The hyperfine ground state of an organic radical with 20 nuclei

A spin 1/2, S₁, has H = Σ A S₁·I (model values, MHz) with 2 × ¹⁴N (I = 1, A = 20), 6 × ¹H (I = 1/2, A = 10), 3 × ¹³C (I = 1/2, A = 6), 1 × ²H (I = 1, A = 2), 4 × ¹⁴N (I = 1, A = −3) and 4 × ¹H (I = 1/2, A = −12). Bound the lowest energy E₀.

Bounds are rounded outwards (lower ones down, upper ones up), term by term in the sums for δ. Errors come from the printed bounds.

E₀ is at least the sum of the minima of H's parts, and for spins a ≤ b a dot product lies between −a(b+1) and ab. Nucleus by nucleus, E₀ ≥ −2×20×(1/2)×(1 + 1) − 6×10×(1/2)×(1/2 + 1) − 3×6×(1/2)×(1/2 + 1) − 2×(1/2)×(1 + 1) − 4×3×(1/2)×1 − 4×12×(1/2)×(1/2) = −118.5.

Call the groups' total spins S₂ to S₇. A star of bonds has no sign problem, so by Perron–Frobenius the ground state has each at its largest size, K = 2×1 = 2 for S₂, 6×1/2 = 3 for S₃, 3×1/2 = 3/2 for S₄, 1 for S₅, 4×1 = 4 for S₆ and 4×1/2 = 2 for S₇. Lieb–Mattis gives its total spin, S = |2 + 3 + 3/2 + 1 − 4 − 2 − 1/2| = 1. The collinear state gives E₀ ≤ −(1/2)×(20×2 + 10×3 + 6×3/2 + 2×1 + 3×4 + 12×2) = −58.5, and group by group E₀ ≥ −20×(1/2)×(2 + 1) − 10×(1/2)×(3 + 1) − 6×(1/2)×(3/2 + 1) − 2×(1/2)×(1 + 1) − 3×(1/2)×4 − 12×(1/2)×2 = −77.5.

Slice the couplings into nested layers, each with one coupling to a sum of spins S(…):
  10 S₁·S₂ ≥ −10×(1/2)×(2 + 1) = −15
  4 S₁·S(2,3) ≥ −4×(1/2)×(5 + 1) = −12
  4 S₁·S(2,3,4) ≥ −4×(1/2)×(13/2 + 1) = −15
  2 S₁·S(2,3,4,5) ≥ −2×(1/2)×(15/2 + 1) = −8.5
  −3 S₁·S₆ ≥ −3×(1/2)×4 = −6
  −12 S₁·S₇ ≥ −12×(1/2)×2 = −12
So E₀ ≥ −68.5.

The negative couplings give at least −18, and the positive ones can be treated better. For spin 1/2 and A > 0 the ground state has every group up and the central spin down, mixed with single flip-flops. Its energy is −ΣAK/2 − δ, where the secular equation reads δ = Σ A²K/(2ΣAK + 2δ − A). Here 2ΣAK = 162 and A²K = 20²×2 = 800, 10²×3 = 300, 6²×3/2 = 54, 2²×1 = 4. The right side falls with δ, so upper and lower bounds alternate, starting from half the largest A:
  δ ≤ 10 gives δ ≥ 800/162 + 300/172 + 54/176 + 4/180 ≥ 4.938 + 1.744 + 0.306 + 0.022 = 7.01
  δ ≥ 7.01 gives δ ≤ 800/156.02 + 300/166.02 + 54/170.02 + 4/174.02 ≤ 5.128 + 1.808 + 0.318 + 0.023 = 7.277
  δ ≤ 7.277 gives δ ≥ 800/156.554 + 300/166.554 + 54/170.554 + 4/174.554 ≥ 5.11 + 1.8012 + 0.3166 + 0.0229 = 7.2507
  δ ≥ 7.2507 gives δ ≤ 800/156.5014 + 300/166.5014 + 54/170.5014 + 4/174.5014 ≤ 5.1118 + 1.8018 + 0.3168 + 0.023 = 7.2534
So E₀ ≥ −18 − (162/4 + 7.2534) = −65.7534.

From above, couple spins of sizes a and b to c (a ⊗ b → c), step by step. In a coupled state Sᵢ acts as gᵢS(X) (projection theorem), with g = 1 at first. Joining X to Y adds the energy G times the product S(X)·S(Y), where G = Σ A gᵢgⱼ over the bonds between them:
  Align S(1,7) to 5/2: g = 1/5 for spin 1/2 and 4/5 for spin 2, inner bonds −12×1 = −12.
  Align S(2,3,4) to 13/2: g = 3/13 for spin 3/2, 4/13 for spin 2 and 6/13 for spin 3.
  S(1,7) with S(2,3,4), 5/2 ⊗ 13/2 → 4: product (20 − 8.75 − 48.75)/2 = −18.75, G = 20×(1/5)×(4/13) + 10×(1/5)×(6/13) + 6×(1/5)×(3/13) = 158/65, energy −1185/26; g scales by (8.75 − 18.75)/20 = −1/2 and 3/2.
  S(1,2,3,4,7) with S₅, 4 ⊗ 1 → 5: product (30 − 20 − 2)/2 = 4, G = 2×(−1/10) = −0.2, energy −0.8; g scales by (20 + 4)/30 = 4/5 and 1/5.
  S(1…5,7) with S₆, 5 ⊗ 4 → 1: product (2 − 30 − 20)/2 = −24, G = −3×(−2/25) = 0.24, energy −5.76.
So E₀ ≤ −12 − 1185/26 − 0.8 − 5.76 < −64.136, with S = 1.

Diagonalizing 3430 states certifies −65.271 ≤ E₀ ≤ −65.270 MHz. Measured from the upper end, and relative to the 6.77 that it gains below the collinear state, the errors are 786% for nuclei, 181% for groups, 48% for layers, 7.1% for δ and 17% for the coupled state. At total Sᶻ = 1, ⟨Sᶻ⟩ ≈ −0.231 for S₁, 1.019 for S₂, 1.615 for S₃, 0.849 for S₄, 0.678 for S₅, −1.969 for S₆ and −0.962 for S₇, which add up to it apart from rounding.